Two qubits with ZZ coupling, and two modes with longitudinal and transverse coupling

With Pauli matrices X, Y, Z and untruncated oscillators a and b, in units of a's quantum,
H = 1.5(Z₁ + Z₂) − 0.25Z₁Z₂ + a†a + 1.5b†b + 0.3(Z₁ + Z₂)(a + a†) + 0.3X₁(b + b†).
Bound the ground energy E from below, by sums of squares and by constraints on the ground state's moments.

Bounds are rounded outwards (lower ones down, upper ones up). Gaps and percentages come from the printed numbers.

H is real and commutes with Z₂ and Z₁(−1)^(b†b). A Ritz state with up to 8 quanta gives E ≤ −3.62601316, which is S ≈ 0.376 below the uncoupled level at −3.250. Dropping the squares A†A with A = 0.3(Z₁ + Z₂) + a and 1.5A†A with A = 0.2X₁ + b leaves −0.24 + 1.5(Z₁ + Z₂) − 0.43Z₁Z₂, so E ≥ −3.6700, a gap of 0.12 S.

Any other squares A†A may be dropped too, if what remains acts on the qubits alone. Letting A combine a, a†, b, b† and qubit operators of the same symmetry gives −3.62701, closing 98% of that gap. Further terms in A, the best pair first, with the runners-up in brackets:
iY₁b and iY₁b†: −3.62634, 99% closed (in their place, the pair with iY₁Z₂b would reach about −3.62634 and that with iY₁a −3.62634).
Z₁a and Z₁a†: −3.626081, 99.8% closed (in their place, the pair with Z₁Z₂a would reach about −3.626081 and that with X₁b −3.626230).

Pruned and rounded, such a certificate is H = R + Σ Qᵢⱼvᵢ†vⱼ, with Q positive semidefinite and given by its lower triangle:
v = (1, Z₁, Z₂, Z₁Z₂, a, Z₁a, iY₁b, iY₁b†),
Q = [0.594; 0.317, 0.633; 0.064, −0.136, 0.585; −0.125, 0.074, 0.297, 0.583; 0, 0.15, 0.15, 0, 0.5; 0.15, 0, 0, 0.15, 0, 0.5; 0.054, 0.246, −0.053, 0.053, 0, 0, 1.487; 0.054, 0.054, −0.053, −0.053, 0, 0, 0, 0.013].
Expanding reproduces H's terms with oscillators, here up to adjoints:
Z₁a: 0.15 + 0.15 = 0.3
Z₂a: 0.15 + 0.15 = 0.3
X₁b: 0.246 + 0.054 = 0.3
a†a: 0.5 + 0.5 = 1
b†b: 1.487 + 0.013 = 1.5
iY₁b: 0.054 − 0.054 = 0
X₁Z₂b: 0.053 − 0.053 = 0
iY₁Z₂b: −0.053 + 0.053 = 0
What remains is R = −2.408 + 0.272Z₁ + 1.224Z₂ + 0.272Z₁Z₂, whose lowest eigenvalue gives E ≥ −3.632. This short version closes 86% of the first gap.

Allowing every A that is linear in the oscillators is the same as minimizing ⟨H⟩ over moments of degree 2 with all ⟨A†A⟩ ≥ 0, and gives −3.6260143. An eigenstate also has ⟨[H, O]⟩ = 0.
A ground state has ⟨O†[H, O]⟩ ≥ 0 as well, since O cannot lower its energy. The cases that limit the fourth moments are
O = a²: ⟨0.6(Z₁a†²a + Z₂a†²a) + 2a†²a²⟩ ≤ 0.
O = ab: ⟨0.3(X₁a†b†a + Z₁a†b†b + Z₂a†b†b) + 2.5a†b†ab⟩ ≤ 0.
O = b²: ⟨0.6X₁b†²b + 3b†²b²⟩ ≤ 0.

In the table O runs over the products whose commutator fits the degree, and ⟨Oᵢ†[H, Oⱼ]⟩ is a positive matrix. A row keeps the bound from a subset of its constraints if that came out higher.
constraints | moments | lower bound | gap/S | time
degree 2: squares | 35 | −3.6260143 | 3.0e-6 | 10 ms
and [H, O] | 35 | −3.62601406 | 2.4e-6 | 20 ms
and O†[H, O] | 35 | −3.62601406 | 2.4e-6 | 40 ms
degree 4: squares alone | 151 | −3.6260143 | 3.0e-6 | 70 ms
and O†[H, O] for O = a², ab, b² | 151 | −3.62601319* | 8.0e-8 | 0.1 s
and [H, O] | 151 | −3.62601319* | 8.0e-8 | 0.1 s
and O†[H, O] | 151 | −3.62601318* | 5.3e-8 | 0.2 s
*Proved, but the solver was too inaccurate to tell whether these constraints give more.
Squares of degree 4 alone gain nothing, as their quartic terms cannot cancel. The solver's residuals are bounded with the ground state's ‖aᵏψ‖ ≤ 0.6ᵏ and ‖bᵏψ‖ ≤ 0.2ᵏ, which follow from taking those powers for O. Maximizing ⟨H⟩ under the last row's constraints gives E ≤ −3.6260131 with no trial state.

With ⟨H⟩ held below the Ritz bound, the sixth row encloses these moments of the equal mixture of ground states:
moment | first row's optimum (uncertified) | proved
⟨Z₁⟩ | −0.994 | [−0.9943, −0.9942]
⟨Z₂⟩ | −1.000 | [−1.0000, −0.9999]
⟨Z₁Z₂⟩ | 0.994 | [0.9942, 0.9943]
⟨Z₁a⟩ | −0.595 | [−0.5954, −0.5953]
⟨Z₂a⟩ | −0.598 | [−0.5983, −0.5982]
⟨X₁b⟩ | −0.054 | [−0.0539, −0.0538]
⟨a²⟩ | 0.358 | [0.3580, 0.3581]
⟨a†a⟩ | 0.358 | [0.3579, 0.3580]
⟨b†b⟩ | 0.003 | [0.0029, 0.0030]